Weighted clusters for the transverse-field Ising model on the Cairo pentagonal lattice with centred pentagons, J = (−1, 1, −1, 1, 1), h = 1.5

Spins 1/2 with Pauli matrices X, Y, Z sit on the infinite Cairo pentagonal lattice with centred pentagons. Its 2D cell has ten sites (A1, A2, B1 to B4, C1 to C4), and B3(0,−1) is B3 shifted by (0,−1) cells. Each cell's 30 bonds form five symmetry classes:
class 1, J₁ = −1: A1–B1, A1–B2, A1–B3(0,−1), A1–B4, A2–B1(1,1), A2–B2(1,0), A2–B3, A2–B4 (making a connected net)
class 2, J₂ = 1: B1–B4(−1,0), B2–B3 (making dimers)
class 3, J₃ = −1: A1–C1, A1–C2, A1–C3, A1–C4, A2–C1, A2–C2(0,1), A2–C3(1,1), A2–C4(1,0) (spokes, making a connected net)
class 4, J₄ = 1: B1–C3, B2–C4, B3–C2(0,1), B4–C1 (spokes, making dimers)
class 5, J₅ = 1: B1–C2(−1,0), B1–C4, B2–C1, B2–C3(0,1), B3–C1, B3–C3(0,1), B4–C2, B4–C4(1,0) (spokes, making squares)
H = Σ J ZᵢZⱼ − h Σ Xᵢ counts each bond once, with h = 1.5. Bound the ground-state energy per site, e.

Bounds are rounded outwards (lower ones down, upper ones up), and a tiny safety margin can shift even round values. Unless stated otherwise, gaps and percentages come from the printed numbers.

Let z₁, z₂, z₃, z₄, z₅ be the means of ⟨ZZ⟩ over each class and x(A), x(B), x(C) those of ⟨X⟩ over each letter's sites. Then e = −0.8 z₁ + 0.2 z₂ − 0.8 z₃ + 0.4 z₄ + 0.8 z₅ − 0.3 x(A) − 0.6 x(B) − 0.6 x(C). A site's X term anticommutes with its half of its bonds, of norm 4 at an A site, 3 at a B site and 2.5 at a C site. Their squares add, so e ≥ −(1/5)√(1.5² + 4²) − (2/5)√(1.5² + 3²) − (2/5)√(1.5² + 2.5²) ≥ −3.3623.

Any state bounds e from above. These repeat a unit along the given cell vectors, perhaps with commuting or disjoint gates on top, so that interval arithmetic can evaluate them on the infinite lattice.
optimized unit | repeated by | e ≤
ten unentangled spins | (1,0) (0,1) | −1.7125
ten spins with 30 commuting gates exp(−iθSᶻSᶻ), one a bond, in local axes | (1,0) (0,1) | −1.8022
one 16-site and one 4-site cluster | (1,1) (1,−1) | −1.7780
one 16-site and one 4-site cluster joined by four 4-site gates | (1,1) (1,−1) | −1.8097

For Anderson's cluster bound, spread one cell's total couplings, −8 for z₁, 2 for z₂, −8 for z₃, 4 for z₄, 8 for z₅, −3 for x(A), −6 for x(B) and −6 for x(C), over the matching terms in a cluster, to make an operator W. Averaged over its symmetry copies, ⟨W⟩ = 10e in the ground state, so e ≥ λ/10 for its lowest eigenvalue λ. The weights can be tuned, and other terms added with weights that cancel over equivalent places, since neither changes that average. These are five of 38 clusters tried with tuned weights, each the best trade-off of bound and simplicity in its size range, except IV, picked as a weaker contrast:
I, a triangle with four of its ten neighbours: A1, B1, C3, B3(0,−1), B2(0,−1), A2(−1,−1), C4
II, B1 with its six neighbours and two further sites: B1, B4(−1,0), C3, C4, C2(−1,0), A1, A2(−1,−1), B2(0,−1), B3(0,−1)
III, C1 with its five neighbours and five further sites: C1, B4, B2, B3, C3(0,1), A1, A2, C4, C2(0,1), A1(0,1), A2(−1,0)
IV, B1 with its six neighbours and four further sites: B1, B4(−1,0), C3, C4, C2(−1,0), A1, A2(−1,−1), B2(0,−1), B3(0,−1), C1, C1(−1,−1)
V, C1 with its five neighbours and seven further sites: C1, B4, B2, B3, C3(0,1), A1, A2, C4, C2(0,1), A1(0,1), A2(−1,0), B1, B1(1,1)

The table has certified lower bounds on e, with the number of free weights in brackets. The gap is from a row's best bound to the best trial state's energy, relative to that energy's magnitude, 1.8097.
cluster | sites | bonds by class | equal weights | tuned weights | added pair terms | added three-site terms | gap | seconds
I | 7 | 4+1+3+1+3 | −2.0563 | −1.9362 (11) | −1.9317 (31) | −1.9306 (102) | 6.7% | 2
II | 9 | 4+2+4+1+6 | −2.0681 | −1.9082 (8) | −1.9018 (21) | −1.8989 (54) | 4.9% | 3
III | 11 | 6+1+8+3+4 | −1.9630 | −1.8952 (11) | −1.8884 (43) | not run | 4.3% | 5
IV | 11 | 4+2+6+1+6 | −2.1834 | −1.9056 (10) | −1.8892 (34) | not run | 4.4% | 3
V | 13 | 8+1+8+3+6 | −1.9796 | −1.8878 (14) | −1.8759 (56) | not run | 3.7% | 35
On V, tuned weights close 54% of the gap from −1.9796 and added pair terms 7.0%.

Number the sites of II from 1 to 9. Each row's terms share its weight evenly.
for | terms | equal weight | mean in a ground state of that W | tuned weight
z₁ | 1–6, 1–7 | −4 | 0.111 | −5.61
z₁ | 6–9, 7–8 | −4 | 0.519 | −2.39
z₂ | 1–2 | 1 | −0.132 | 1.26
z₂ | 8–9 | 1 | −0.208 | 0.74
z₃ | 3–6, 3–7 | −4 | 0.041 | −6.3
z₃ | 4–6, 5–7 | −4 | 0.492 | −1.7
z₄ | 1–3 | 4 | −0.689 | 4
z₅ | 1–4, 1–5 | 8/3 | −0.129 | 3.05
z₅ | 2–4, 2–5 | 8/3 | −0.360 | 0.63
z₅ | 3–8, 3–9 | 8/3 | −0.182 | 4.32
x(A) | 6, 7 | −3 | 0.716 | −3
x(B) | 1 | −1.5 | 0.633 | −5.22
x(B) | 2 | −1.5 | 0.832 | 0
x(B) | 8, 9 | −3 | 0.780 | −0.78
x(C) | 3 | −2 | 0.656 | −5.38
x(C) | 4, 5 | −4 | 0.787 | −0.62
Equal weights let z₃ be 0.041 on 3–6 but 0.492 on the equivalent 4–6. Tuning gives these two terms the weights −3.2 and −0.85, and both means become 0.274 in a mixture of the tuned W's lowest states. With these rounded weights, interval Cholesky factorization proves W ≥ −19.0814, so e ≥ −1.9082.

That optimum still tells apart operators that the lattice makes equivalent. Added terms equalize the sets (a), (b) and (c) in turn, each the best of up to four tried, using three of the 13 further free weights.
set | added terms | mean just before its turn | weight
(a) | Z₂Z₆, Z₂Z₇ | −0.329 | −0.58
(a) | Z₆Z₈, Z₇Z₉ | −0.149 | 0.58
(b) | Y₂Y₆, Y₂Y₇ | 0.088 | −0.43
(b) | Y₆Y₈, Y₇Y₉ | 0.141 | 0.43
(c) | Y₃Y₆, Y₃Y₇ | −0.246 | −0.51
(c) | Y₄Y₆, Y₅Y₇ | −0.205 | 0.51
The 16 earlier weights are now −5.86, −2.14, 1.75, 0.25, −6.44, −1.56, 4, 3.69, 1.19, 3.12, −3, −5.68, −0.03, −0.29, −4.85, −1.15. With this rounding, W ≥ −19.0289, so e ≥ −1.9029, a gain of 0.0053. With unrounded weights, the three steps bring 56.3%, 23.5% and 20.2% of the gain. The table's −1.9018 comes from a separate certificate, with all 21 free weights tuned to seven decimals.

The best lower bound is the table's entry for V with added pair terms, whose certificate isn't printed. So −1.8759 ≤ e ≤ −1.8097, which is 0.0972 to 0.1634 below the unentangled state's −1.7125. Diagonalizing 10 sites with periods (1,0) (0,1) gives an uncertified −1.8334.
uncertified mean | optimum of cluster V | best trial state | difference × coefficient in e
z₁ | 0.1605 | −0.0203 | 0.1446
z₂ | −0.1859 | −0.1084 | 0.0155
z₃ | 0.2854 | 0.4065 | −0.0969
z₄ | −0.2160 | −0.2604 | −0.0178
z₅ | −0.2165 | −0.2557 | −0.0314
x(A) | 0.8060 | 0.7516 | 0.0163
x(B) | 0.8315 | 0.8780 | −0.0279
x(C) | 0.8027 | 0.6966 | 0.0637
The last column adds up to 0.0661, which differs from cluster V's gap of 0.0662 owing to rounding.

Retuning cluster III, without added terms, at other values of h gives these bounds, beside some of its uncertified means:
h | e ≥ | x(A) | x(B) | x(C)
0 | −1.0001 | −0.01 | 0.02 | 0.00
0.5 | −1.2117 | 0.62 | 0.69 | 0.27
1 | −1.5136 | 0.73 | 0.74 | 0.63
2 | −2.3204 | 0.88 | 0.87 | 0.89
2.5 | −2.7693 | 0.91 | 0.91 | 0.92
3.5 | −3.7044 | 0.95 | 0.95 | 0.96
Used as a trial state at another h, the original ground state has energy e + (−0.2 x(A) − 0.4 x(B) − 0.4 x(C))(h − 1.5), which can't be below that row's bound. Since e ≤ −1.8097, h = 3.5 gives 0.2 x(A) + 0.4 x(B) + 0.4 x(C) ≤ (−3.7044 + 1.8097)/(−2) ≤ 0.948 and h = 0.5 gives 0.2 x(A) + 0.4 x(B) + 0.4 x(C) ≥ (−1.2117 + 1.8097)/1 ≥ 0.598.